The Hartree–Fock weight in HOO⁻, from energy moments

HOO⁻ lies in the yz plane, with z pointing from O to O′ and H on the +y side. It has O–H = 0.97 Å, O–O′ = 1.52 Å and ∠HOO′ = 98°. Ĥ is the Coulomb Hamiltonian of 14 electrons (4 more are frozen) in 9 orbitals: 3a′² 4a′² 5a′² 1a″² 6a′² 7a′² 2a″² of Hartree–Fock (RHF) in aug-cc-pVDZ, and the 2 virtual combinations closest to the STO-3G space. Its rounded integrals define a finite-basis problem, not the continuum one. Energies are in mEh, with totals counted from E(RHF) = −150.183 Eh. The Fock levels are 3a′ −1101 (63% on O), 4a′ −831 (70% on O′), 5a′ −388 (69% on O), 1a″ −283 (72% on O), 6a′ −251 (60% on O), 7a′ −144 (89% on O′), 2a″ −118 (72% on O′), 8a′ 634 (64% on O′) and 9a′ 818 (60% on H). Percentages are uncertified weights of orbitals on atoms and, below, of vectors in excitations i → a of the RHF determinant (only the largest are listed).

ψ is the lowest of 302 ¹A′ states (in Cs), with energy E₀. Bound w = |⟨Φ|ψ⟩|², for the RHF determinant Φ, from its Lanczos coefficients a_k (diagonal) and b_k, which encode its energy moments, and a sharp floor under the second level. Bounds are rounded outwards. Widths are taken from the printed bounds; other table entries, intermediate steps and diagnostics use unrounded values.

As exceptions, (V/D)², the share of the variance and the share of the slack come from the printed numbers.

The second ¹A′ level (91% 7a′ → 8a′), rounded down, is β = 173. A verified Cholesky factorization of Ĥ − β plus a rank-one term proves that only ψ lies below it (this step needs the whole matrix, and is not timed below). So w is Φ's whole weight below 173. These are the heaviest excitations in ψ, each with the norm V and mean energy D of its part of ĤΦ, and the first-order weight (V/D)² (all uncertified):
excitation | coupling V | energy D | (V/D)² | weight in ψ
6a′² → 8a′² | 180 | 1084 | 0.028 | 0.023
5a′² → 9a′² | 128 | 1688 | 0.0058 | 0.0058
3a′ 6a′ → 8a′² | 73 | 1915 | 0.0015 | 0.0020
5a′ 6a′ → 8a′ 9a′ | 94 | 1525 | 0.0038 | 0.0020
5a′ 7a′ → 9a′² | 58 | 1687 | 0.0012 | 0.0017

Their V² make up 56% of the variance, b₁² = 344.43². With a₁ = 0, Cantelli's inequality gives w ≥ 173²/(173² + 344.43²) ≈ 0.201. Next, a₂ = 1834.74, so the Ritz values are 917.37 ∓ √(917.37² + 344.43²) = −62.53 and 1897.27. As E₀ is below the first, averaging (Ĥ − 1897.27)² in Φ gives w ≤ (344.43² + 1897.27²)/1959.80² ≈ 0.969 (Gauss). For the other side, the pivots of the Lanczos matrix minus β start from d₁ = −173, with d₂ = 1834.74 − 173 + 344.43²/173 = 2347.5. Closing the chain with a* = β + b₂²/d₂ = 173 + 706.43²/2347.5 = 385.6 makes β an eigenvalue, with the levels −121.9, 173 and 2169.2 (Gauss–Radau) and the lowest eigenvector (1, −0.3539, 0.4926). No spectrum with these moments has less weight below β (Chebyshev–Markov–Stieltjes), so w ≥ 1/(1 + 0.3539² + 0.4926²) ≈ 0.731.

Repeating this for 9 steps (1 ms to find a_k and b_k), the lowest levels also enclose E₀ (Lehmann, Ritz). The last column uses the uncertified w = 0.95154:
k | a_k | b_k | d_k | a* | E₀ ≥ | E₀ ≤ | w ≥ | w ≤ | width/(1 − w)
1 | 0 | 344 | −173 | −513 | −685.8 | 0 | 0.201 | 1 | 16
2 | 1835 | 706 | 2347 | 386 | −121.9 | −62.5 | 0.731 | 0.969 | 4.9
3 | 2397 | 1086 | 2011 | 760 | −81.7 | −69.6 | 0.892 | 0.958 | 1.4
4 | 2849 | 1167 | 2089 | 825 | −74.1 | −71.2 | 0.935 | 0.954 | 0.39
5 | 2699 | 1068 | 1874 | 782 | −72.33 | −71.69 | 0.9474 | 0.9523 | 0.10
6 | 2674 | 1224 | 1892 | 964 | −71.97 | −71.78 | 0.9502 | 0.9519 | 0.035
7 | 2703 | 1261 | 1739 | 1088 | −71.876 | −71.818 | 0.95108 | 0.95166 | 0.012
8 | 2863 | 1324 | 1775 | 1161 | −71.850 | −71.829 | 0.95135 | 0.95159 | 0.0050
9 | 3182 | 1180 | 2022 | 861 | −71.8383 | −71.8328 | 0.951484 | 0.951552 | 0.0014

At k = 3, 90% of the slack is in the lower bound, whose spectrum puts 0.074 at 173. The true second level has 1.6×10⁻⁵, and the heaviest excited levels have 0.0037 at 856 (37% 4a′ → 8a′), 0.0046 at 879 (26% 1a″ 2a″ → 8a′ 9a′) and 0.0061 at 1609 (29% 5a′² → 9a′²), uncertified. Lowering β to 51 or −23 would leave w ≥ 0.759 or 0.357. Knowing E₀ = −71.83 would give Eckart's w ≥ 173/244.83 ≈ 0.706, and Gordon's w ≤ 1/(1 + (71.83/344.43)²) ≈ 0.959, and then [0.922, 0.954] at k = 2, [0.9451, 0.9520] at k = 3 and [0.9499, 0.9517] at k = 4.

Varying O–O′, with new orbitals each time:
O–O′ | b₁ | a₂ | b₂ | β | w ≥ (Cantelli) | w at k = 2 | w later | heaviest excitation
1.30 Å | 348 | 2170 | 715 | 375 | 0.537 | [0.902, 0.977] | [0.9655, 0.9688] at k = 4 | 0.92% 6a′² → 9a′²
1.52 Å | 344 | 1835 | 706 | 173 | 0.201 | [0.731, 0.969] | [0.9474, 0.9523] at k = 5 | 2.3% 6a′² → 8a′²
1.80 Å | 329 | 1693 | 720 | 57 | 0.029 | [0.407, 0.966] | [0.9289, 0.9313] at k = 8 | 1.8% 7a′² → 8a′²
2.10 Å | 306 | 1691 | 679 | 8 | 0.0006 | [0.189, 0.971] | [0.9197, 0.9232] at k = 9 | 2.8% 7a′² → 8a′²
2.40 Å | 287 | 1708 | 622 | −15 | none | [0.073, 0.975] | [0.9177, 0.9217] at k = 12 | 1.7% 1a″² → 8a′²

So w falls at each step up to 2.10 Å.